The Neumann gap of an octomino

A B · · · ·
C D E F G H

With ∂ψ/∂n = 0 on the boundary of these 8 unit squares, the continuum −∇² has λ₁ = 0. Bound λ₂. How good are the upper bounds from its area and moments?

Bounds are rounded outwards (lower ones down, upper ones up). Widths and ratios come from the printed bounds.

Let m be the mean of ψ on a square. Over adjacent pairs, Σ(m − m′)² ≤ ∫|∇ψ|², and the variance within the squares is at most ∫|∇ψ|²/π². Adding the variances between and within them gives 1/λ₂ ≤ 1/a + 1/π², where a is the gap of the squares' graph Laplacian.

Dropping AC leaves a tree. Join every pair of squares by its path. By Cauchy–Schwarz, 8/a is at most the largest total length of the paths through one link.

link | smaller side | sizes | each side's summed distances to it | total length
DE | ABCD | 4, 4 | 4, 6 | 4×4 + 4×4 + 4×6 = 56
EF | FGH | 3, 5 | 3, 8 | 3×5 + 5×3 + 3×8 = 54
FG | GH | 2, 6 | 1, 13 | 2×6 + 6×1 + 2×13 = 44
BD | AB | 2, 6 | 1, 11 | 2×6 + 6×1 + 2×11 = 40
GH | H | 1, 7 | 0, 19 | 7 + 19 = 26
AB | A | 1, 7 | 0, 17 | 7 + 17 = 24
CD | C | 1, 7 | 0, 13 | 7 + 13 = 20

So a ≥ 1/7 and λ₂ ≥ 0.140. The full Laplacian has the diagonal (2, 2, 2, 3, 2, 2, 2, 1). With 0.193 taken off it, the pivots are 1.81, 1.25, 1.01, −0.049, 22.1, 1.76, 1.24, 0.00013. Only D's is negative, so a > 0.193 and λ₂ ≥ 0.189. From above, try a bilinear ψ with these corner values:

−15 −13 −13   ·   ·   ·   ·
−14 −13  −8   4  14  21  24
−14 −12  −6   4  14  21  24

Summed from A to H, ∫|∇ψ|² = (16 + 100 + 16 + 196 + 736 + 600 + 294 + 54)/6 = 1006/3, ∫ψ² = (6814 + 5014 + 6328 + 3520 + 448 + 3216 + 11172 + 18252)/36 = 13691/9 and ∫ψ = −1. Without its mean, ψ gives λ₂ ≤ 0.221. On triangles of diameter h, Crouzeix–Raviart elements with Liu's correction, and conforming linear ones, give these lower and upper bounds:

h | edges | lower | upper | width/upper | time
1 | 56 | 0.200 | 0.220 | 9.1% | 5 ms
1/2 | 208 | 0.2059 | 0.2132 | 3.4% | 10 ms
1/4 | 800 | 0.2080 | 0.2108 | 1.3% | 20 ms
1/8 | 3136 | 0.2088 | 0.2099 | 0.52% | 90 ms (also bounding λ₃ to λ₆)

From the picture's lower left corner, the centroid is (5/2, 3/4), the variances of x and y are 37/12 and 13/48, and their covariance is −3/8. So 4x − y, less its mean, gives λ₂ ≤ 0.324, which is 1.5 times the table's 0.2099. The disc of equal area (Szegő–Weinberger) gives 1.8412²π/8 ≤ 1.34, or 6.4 times.